Weighted cluster bounds for the t–J model on the kagome bilayer at n = 3/4

Spin-½ electrons move on an infinite two-dimensional lattice with sites A, B, C, D, E and F in each cell, and the operators c are projected so that no site is doubly occupied. Each cell's bonds, with the far end's cell offset in brackets, are of two types:
  α: A–B, A–C, B–C, D–E, D–F, E–F, B–A(1,0), E–D(1,0), C–A(0,1), F–D(0,1), B–C(1,−1), E–F(1,−1), with t = −1, J = 1.5
  β (between the layers): A–D, B–E, C–F, with t = −0.5, J = 0.38
Each site has five bonds.

  H = Σ_bonds [−t T_ij + J(S_i·S_j − (1/4) n_i n_j)],

with T_ij = Σ_σ (c†_iσ c_jσ + h.c.), n_i = n_i↑ + n_i↓ and S_i the spin at i. There are n = 3/4 electrons per site, or 9/2 per cell, and e is the ground-state energy per site. How well do clusters of 2 to 10 sites bound e from below?

Bounds are rounded outwards (lower ones down, upper ones up), and a tiny safety margin can shift even round values. Unless stated otherwise, gaps and percentages come from the printed numbers.

Single bonds. Sharing each site's terms equally among its bonds writes H − μ Σ n_i, with μ = −2.5, as a sum of two-site operators h.
  α, 12 per cell: h = T_12 + 1.5 S_1·S_2 − 0.375 n_1 n_2 + 0.5(n_1 + n_2). With N = 0 to 2 electrons the lowest levels are 0, −0.5 and −0.5.
  β, 3 per cell: h = 0.5 T_12 + 0.38 S_1·S_2 − 0.095 n_1 n_2 + 0.5(n_1 + n_2). The levels are 0, 0 and 0.62.
A cell has ⟨Σ n_i⟩ = 4.5, so e ≥ [12 × (−0.5) + 3 × (0) − 2.5 × 4.5]/6 = −2.8750.

Upper bounds come from trial states. Uncorrelated sites, filled at random, have energy about −0.4486. A Fermi sea with one fixed spin direction on each site (hardly any net spin, densities that differ by up to 0.38 on equivalent sites) gives e ≤ −1.0734. Separate strips holding 11/15 of the bonds, in matrix-product states of bond dimension 120, give e ≤ −1.2728. A gap is the distance from a lower bound to −1.2728, relative to the energy −0.4486 + 1.2728 = 0.8242 gained over the uncorrelated sites.

Anderson's clusters. Averaging a ground state over the lattice's symmetries keeps its energy and gives equivalent terms equal means. All sites are equivalent. So if a cluster operator h has the same total coefficient, for each type of term, as one cell of H − μ Σ n_i, then 6e − 4.5μ = ⟨h⟩, which is at least the lowest level λ of h over all sectors of particle number and Sᶻ. Each bound has its own best μ, and a cluster's means refer to a mixture of the lowest states of h with the right density. The table gives the lower bound on e when each total is shared equally, and when the shares are optimized. Sites are named by position, so B10 is site B of cell (1,0).
row | sites | shape | bonds | largest sector | equal weights | optimized | gap | seconds
(a) | A00 B00 D00 | path | 1α 1β | 6 | −3.0412 | −2.6850 | 171% | <0.1
(b) | A00 B00 C00 D00 | triangle, one dangling site | 3α 1β | 12 | −1.8172 | −1.7628 | 59% | <0.1
(c) | A00 B00 C00 D00 E00 | triangle, 4-ring | 4α 2β | 30 | −1.9896 | −1.7346 | 56% | <0.1
(d) | A01 B01 C01 E01 C10 | triangle, two dangling sites | 4α 1β | 30 | −1.9491 | −1.7182 | 54% | 0.1
(e) | A00 B00 C00 D00 E00 F00 | two triangles, three 4-rings | 6α 3β | 90 | −1.7086 | −1.7086 | 53% | <0.1
(f) | A01 B01 C01 E01 C10 A11 | two triangles, one dangling site | 6α 1β | 90 | −1.7314 | −1.6336 | 44% | 0.1
(g) | A00 B00 C00 D00 E00 F00 A01 | two triangles, three 4-rings, one dangling site | 7α 3β | 210 | −1.7811 | −1.6703 | 48% | 0.4
(h) | A01 B01 C01 D01 E01 C10 A11 | two triangles, 4-ring | 7α 2β | 210 | −1.8118 | −1.6217 | 42% | 0.7
(i) | A01 B01 C01 D01 E01 F01 C10 A11 | three triangles, three 4-rings | 9α 3β | 560 | −1.6918 | −1.6067 | 41% | 0.7
(j) | A01 B01 C01 E01 A10 B10 C10 A11 | three triangles, one dangling site | 9α 1β | 560 | −1.7393 | −1.5960 | 39% | 1
(k) | A01 B01 C01 D01 E01 F01 C10 F10 A11 | three triangles, four 4-rings | 10α 4β | 1680 | −1.7182 | −1.6048 | 40% | 3
(l) | A01 B01 C01 E01 A10 B10 C10 F10 A11 | three triangles, 4-ring | 10α 2β | 1680 | −1.7271 | −1.5687 | 36% | 2
(m) | A01 B01 C01 D01 E01 F01 C10 F10 A11 D11 | four triangles, six 4-rings | 12α 5β | 4200 | −1.6459 | −1.5957 | 39% | 2
With equal weights (c), (d), (g), (h), (j), (k) and (l) each lose to some smaller cluster. Optimized, (f) with 6 sites beats every equal-weight row. At equal size, optimized (d) beats (c), (f) beats (e), (h) beats (g), (j) beats (i) and (l) beats (k) despite having fewer bonds.

Number the sites as listed, from 1. Row (a) has bonds α 12, β 13. Its optimized weights, at μ = −1.46, round to
  h = 12 T_12 + 1.5 T_13 + 18 S_1·S_2 + 1.14 S_1·S_3 − 4.5 n_1 n_2 − 0.285 n_1 n_3 + 4.8 n_1 + 5.16 n_2 − 1.2 n_3.
With 0, 1, 2, … electrons the lowest levels are about 0.00, −7.21, −9.540, −9.539. The proved minimum gives e ≥ [−9.5401 − 1.46 × 4.5]/6 ≥ −2.6851. A separate certificate, not shown, has less rounded coefficients, and its own minimum over all particle numbers gives −2.6850.

Row (d) has bonds α 12 13 23 25, β 24. Its optimized weights, at μ = −0.44, round to
  h = 7.79(T_12 + T_23)/2 + 3.51 T_13 + 0.7 T_25 + 1.5 T_24 + 12.2(S_1·S_2 + S_2·S_3)/2 + 3.87 S_1·S_3 + 1.93 S_2·S_5 + 1.14 S_2·S_4 − 2.16(n_1 n_2 + n_2 n_3)/2 − 7.11 n_1 n_3 + 4.77 n_2 n_5 − 0.285 n_2 n_4 + 11.23(n_1 + n_3)/2 − 4.36 n_2 + 0.09 n_4 − 4.32 n_5.
The levels are about 0.00, −6.79, −8.323, −8.329, −8.336, −7.69. The proved minimum gives e ≥ [−8.3358 − 0.44 × 4.5]/6 = −1.7193. A separate certificate with less rounded coefficients gives −1.7182.

Row (f) has bonds α 12 13 23 25 26 56, β 24. Its optimized weights, at μ = −0.36, round to
  h = 8.56(T_12 + T_23 + T_25 + T_26)/4 + 3.44(T_13 + T_56)/2 + 1.5 T_24 + 14.1(S_1·S_2 + S_2·S_3 + S_2·S_5 + S_2·S_6)/4 + 3.9(S_1·S_3 + S_5·S_6)/2 + 1.14 S_2·S_4 + 2.75(n_1 n_2 + n_2 n_3 + n_2 n_5 + n_2 n_6)/4 − 7.25(n_1 n_3 + n_5 n_6)/2 − 0.285 n_2 n_4 + 7.11(n_1 + n_3 + n_5 + n_6)/4 − 4.84 n_2 − 0.11 n_4.
The levels are about 0.00, −6.93, −7.90, −8.180, −8.180, −8.182, −7.28. The proved minimum gives e ≥ [−8.1822 − 0.36 × 4.5]/6 = −1.6337. A separate certificate with less rounded coefficients gives −1.6336.

Row (l) has bonds α 12 13 23 27 29 48 56 57 67 79, β 24 78. In its certificate, at μ = −0.6, h is the sum over rows of the coefficient times the average of the operators.
operators | equal share | mean at equal shares (uncertified) | optimized coefficient, rounded
T_ij on α bonds, total 12:
  T_12, T_23, T_57, T_67 | 2/5 | −0.21 | 5.19
  T_13, T_56 | 1/5 | −0.53 | 1.79
  T_27 | 1/10 | −0.06 | 2.07
  T_29, T_79 | 1/5 | −0.43 | 2.84
  T_48 | 1/10 | −0.15 | 0.11
S_i·S_j on α bonds, total 18:
  S_1·S_2, S_2·S_3, S_5·S_7, S_6·S_7 | 2/5 | −0.16 | 7.72
  S_1·S_3, S_5·S_6 | 1/5 | −0.23 | 2.05
  S_2·S_7 | 1/10 | −0.14 | 3.8
  S_2·S_9, S_7·S_9 | 1/5 | −0.17 | 4.42
  S_4·S_8 | 1/10 | −0.61 | 0.01
n_i n_j on α bonds, total −4.5:
  n_1 n_2, n_2 n_3, n_5 n_7, n_6 n_7 | 2/5 | 0.49 | −0.98
  n_1 n_3, n_5 n_6 | 1/5 | 0.35 | −3.38
  n_2 n_7 | 1/10 | 0.60 | 1.78
  n_2 n_9, n_7 n_9 | 1/5 | 0.43 | −2.67
  n_4 n_8 | 1/10 | 0.83 | 0.75
n_i, total 3.6:
  n_1, n_3, n_5, n_6 | 4/9 | 0.68 | 5.09
  n_2, n_7 | 2/9 | 0.79 | −1.93
  n_4, n_8 | 2/9 | 0.92 | −1.46
  n_9 | 1/9 | 0.63 | 1.9
The terms that leave no choice add 1.5(T_24 + T_78)/2 + 1.14(S_2·S_4 + S_7·S_8)/2 − 0.285(n_2 n_4 + n_7 n_8)/2.
The levels are about 0.00, −3.79, −5.84, −6.44, −6.57, −6.715, −6.712, −6.713, −6.717, −5.85. The proved minimum gives e ≥ [−6.7171 − 0.6 × 4.5]/6 ≥ −1.5696. A separate certificate with less rounded coefficients gives −1.5687. Equal weights let ⟨n_4 n_8⟩ exceed ⟨n_1 n_3⟩ by 0.48, and the optimum brings both to about 0.52.

Reweighting (l) gains 0.1584, or 35% of its gap at equal weights. By the unrounded bounds of separate runs, reweighting only S_i·S_j gives 33% of that gain, only T_ij gives 12%, only n_i n_j gives 10% and only n_i gives 9%. Reweighting all but S_i·S_j gives 37%, all but T_ij gives 77%, all but n_i n_j gives 92% and all but n_i gives 91%.

The gap 0.2959 of (l) splits among the terms of H by the difference of their uncertified means:
term | coefficient per site | mean in the bound | in the best trial state | part of the gap
T_ij on α bonds | 2 | −0.295 | −0.226 | 0.138
T_ij on β bonds | 0.25 | −0.285 | −0.134 | 0.038
S_i·S_j on α bonds | 3 | −0.156 | −0.115 | 0.123
n_i n_j on α bonds | −0.75 | 0.519 | 0.535 | −0.012
S_i·S_j on β bonds | 0.19 | −0.130 | −0.078 | 0.010
n_i n_j on β bonds | −0.0475 | 0.540 | 0.565 | −0.001

Result: −1.5687 ≤ e ≤ −1.2728, a gap of 36%. The lower bound comes from the separate certificate for row (l). The best mean-field energy found, −1.0734, is too high by 0.1994 to 0.4953.